Ground-state phase diagram of the hard-core lattice gas on the star lattice

The infinite star lattice has sites (0,−5), (−5,0), (5,0), (3,1), (1,3), (0,5), repeated with periods (4,4) and (−4,8), with metric R² = x² + xy + y². Each site has an occupation n = 0 or 1, and H = Σ V nᵢnⱼ − Σ μ nᵢ, counting each pair once, with couplings labelled by symmetry class. No two particles may form a pair of class 1 or 2.

class | R² | example | pairs per site
1 | 3 | (5,0) to (3,1) | 1
2 | 4 | (3,1) to (1,3) | 1/2
4 | 25 | (5,0) to (0,5) | 1
5 | 27 | (7,0) to (1,3) | 1

Bound the ground-state energy per site, E₀, for all real V₄, V₅ and μ.

With spatial averages θ = ⟨n⟩ and P = ⟨nᵢnⱼ⟩, the energy per site is E = −μθ + V₄P₄ + V₅P₅. An inequality that holds in every state of a small cluster can be averaged over all the cluster's symmetry images. That makes it a linear constraint on these moments in any configuration, periodic or not. Below, a, b, c, … are the values on a cluster's sites, in order, and brackets give the classes of their pairs.

On the pair a (5,0), b (0,5) [in class 4], L₁ = ⟨b(1−a)⟩ = θ − P₄ ≥ 0.
On (7,0), (1,3) [in class 5], L₂ = ⟨b(1−a)⟩ = θ − P₅ ≥ 0.
On the equilateral triangle a (4,−1), b (5,0), c (3,1) [all pairs excluded], only one particle fits, so L₃ = 1 − 3θ ≥ 0.
On a (4,−1), b (5,0), c (3,1), d (1,3), e (0,5) [ab, ac, bc, cd, de excluded; ad, ce in a further class 3, with R² = 13; be in 4], L₄ = ⟨b(1−d)(1−e) + e(1−b)(1−c) + (1−a)(1−b)(1−c)(1−d)⟩ = 1 − 2θ − 2P₄ ≥ 0.
On a (4,−1), b (5,0), c (7,0), d (3,1), e (1,3) [ab, ad, bc, bd, de excluded; ac, ae, be, cd in 3; ce in 5], ⟨2c(1−d)(1−e) + 2e(1−b)(1−c) + (1−a)(1−b)(1−d)(1−e) + (1−a)(1−b)(1−c)(1−d)⟩ = 2 − 4θ − 4P₅, so L₅ = 1 − 2θ − 2P₅ ≥ 0.
On (5,0), (3,1), (0,5) [ab excluded; bc in 3; ac in 4], the integer N = a+b−c has ⟨N⟩ = θ and ⟨N²⟩ = 3θ − 2P₄ − 2P₃, so N(N−1) ≥ 0 gives θ − P₄ − P₃ ≥ 0. On a (4,−1), b (5,0), c (7,0), d (3,1), e (1,3) [ab, ad, bc, bd, de excluded; ac, ae, be, cd in 3; ce in 5], N = a+b+c+d+e has ⟨N⟩ = 5θ and ⟨N²⟩ = 5θ + 2P₅ + 8P₃, so (N−1)(N−2) ≥ 0 gives 1 − 5θ + P₅ + 4P₃ ≥ 0. Adding these two with weights 4 and 1 cancels P₃ and leaves L₆ = 1 − θ − 4P₄ + P₅ ≥ 0.
On (5,0), (3,1), (0,5) [ab excluded; bc in 3; ac in 4], (a+b−c)(a+b−c−1) ≥ 0 gives θ − P₄ − P₃ ≥ 0. On a (4,−3), b (4,−1), c (5,0), d (7,0), e (3,1), f (1,3) [ab, bc, be, cd, ce, ef excluded; ac, ae, bd, bf, cf, de in 3; ad, af, df in 5], N = a+b+c+d+e+f has ⟨N⟩ = 6θ and ⟨N²⟩ = 6θ + 6P₅ + 12P₃, so (N−1)(N−2) ≥ 0 gives 1 − 6θ + 3P₅ + 6P₃ ≥ 0. Adding these two with weights 6 and 1 cancels P₃ and leaves L₇ = 1 − 6P₄ + 3P₅ ≥ 0.
On a (1,−4), b (3,−4), c (−1,−3), d (4,−3), e (−3,−1), f (4,−1), g (−4,1), k (3,1), l (−4,3), m (1,3), o (−3,4), p (−1,4), add these lines, whose means follow the arrows:
  ag + bk + cd + eo + fp + lm → 6P₄
  −2(af + be + cl + dm + gp + ko) → −12P₅
Over 322 allowed states the least sum is −2, so L₈ = 1 + 3P₄ − 6P₅ ≥ 0.
On a (1,−4), b (−1,−3), c (−3,−1), d (4,−1), e (−5,0), f (−4,1), g (3,1), k (−4,3), l (1,3), m (−3,4), o (−1,4), p (−5,5), r (0,5), add:
  3(k + m) + 2p + a + d − 2(b + g) → 6θ
  −2(ep + pr) − 3(af + do) − 5(cm + kl) → −20P₄
  2(bk + fo + gm) → 6P₅
  2(be + gr) − 2(fm + ko) → 0, in class 3
  2(ag + bd) − (ak + bm + dm + gk) → 0, in a further class 7, with R² = 39
  2bg − (am + dk) → 0, in a further class 8′, with R² = 48
Over 418 allowed states the least sum is −2, so L₉ = 1 + 3θ − 10P₄ + 3P₅ ≥ 0.

These, with the obvious P₄ ≥ 0 and P₅ ≥ 0, enclose a polytope with 11 vertices. As E is linear, its least value at a vertex bounds E₀ from below.

vertex | k with Lₖ = 0 | θ | P₄ | P₅ | E
I | 3, 4, 6, 7 | 1/3 | 1/6 | 0 | (V₄ − 2μ)/6
II | 1, 2 | 0 | 0 | 0 | 0
III | 3, 5, 8 | 1/3 | 0 | 1/6 | (V₅ − 2μ)/6
IV | 3 | 1/3 | 0 | 0 | −μ/3
V | 7, 9 | 2/9 | 1/6 | 0 | (3V₄ − 4μ)/18
VI | 2, 8 | 1/6 | 0 | 1/6 | (V₅ − μ)/6
VII | 1, 2, 4, 5, 6, 9 | 1/4 | 1/4 | 1/4 | (V₄ + V₅ − μ)/4
VIII | 2, 5, 8 | 1/4 | 1/6 | 1/4 | (2V₄ + 3V₅ − 3μ)/12
IX | 6, 7, 9 | 4/15 | 1/5 | 1/15 | (3V₄ + V₅ − 4μ)/15
X | 3, 4, 5 | 1/3 | 1/6 | 1/6 | (V₄ + V₅ − 2μ)/6
XI | 1, 9 | 1/7 | 1/7 | 0 | (V₄ − μ)/7

Periodic structures realize these:
I: particles only where y ≡ 3 mod 4 (6-site cell).
II: the empty lattice.
III: particles only where 5x + y ≡ 1, 4, 8, 17 mod 24 (12-site cell).
IV: particles only where 3x + y ≡ 1, 7 mod 8 (12-site cell).
V: particles only where 8x + y ≡ 1, 4, 5, 35 mod 36 (18-site cell).
VI: particles only at (3,1), (−3,4), (0,7), with periods (12,0), (0,12) (18-site cell).
VII: particles only at (−1,−3), (4,−3), (7,0), (−4,3), (1,3), (1,8), with periods (8,8), (−8,16) (24-site cell).
VIII: particles only where 4x − y ≡ 1, 5, 19, 23, 28, 44 mod 48 (24-site cell).
IX: particles only where 4x − y ≡ 4, 19, 20, 29, 35, 40, 55, 59 mod 60 (30-site cell).
X: particles only at (0,−7), (3,−4), (−8,−3), (−1,−3), (4,−1), (−5,0), (7,0), (−9,1), (−4,3), (1,3), (7,5), (1,8), with periods (16,−8), (4,16) (36-site cell).
XI: particles only at (7,−7), (−8,−3), (−4,3), (1,3), (11,4), (1,8), with periods (20,−4), (4,16) (42-site cell).

As all 11 are realized, the bound is always exact. A realized vertex is a ground state wherever no adjacent vertex (in brackets) is lower, for example:
V: μ ≤ 0 (I), 3V₄ + 6V₅ ≥ 4μ (IX), 10μ ≥ 3V₄ (XI).
VI: μ ≥ V₅ (II), μ ≤ 0 (III), 2V₄ + V₅ ≥ μ (VIII).
VII: V₄ + 3V₅ + μ ≤ 0 (I), μ ≥ V₄ + V₅ (II), V₄ ≤ 0 (VIII), 3V₄ + 11V₅ + μ ≤ 0 (IX), V₄ + V₅ + μ ≤ 0 (X), 3μ ≥ 3V₄ + 7V₅ (XI).
VIII: 2V₄ + V₅ + μ ≤ 0 (III), μ ≥ 2V₄ + V₅ (VI), V₄ ≥ 0 (VII).
IX: V₄ + 2V₅ + 2μ ≤ 0 (I), 4μ ≥ 3V₄ + 6V₅ (V), 3V₄ + 11V₅ + μ ≥ 0 (VII).
X: V₅ ≤ 0 (I), V₄ ≤ 0 (III), V₄ + V₅ + μ ≥ 0 (VII).
XI: μ ≥ V₄ (II), 3V₄ ≥ 10μ (V), 3V₄ + 7V₅ ≥ 3μ (VII).

The last table starts from the box in which each moment has its own range, and admits the Lₖ by cluster size. It counts the region's vertices and those that a structure realizes. The searches whose results were kept took 0.4 s, with candidate clusters and inequalities already listed.

inequalities | vertices | realized | relative volume
none | 8 | 1 | 126
up to 2 sites | 5 | 1 | 42.2
up to 3 sites | 5 | 2 | 1.56
up to 5 sites | 8 | 6 | 1.08
up to 6 sites | 9 | 6 | 1.07
up to 12 sites | 10 | 8 | 1.02
up to 13 sites | 11 | 11 | 1.00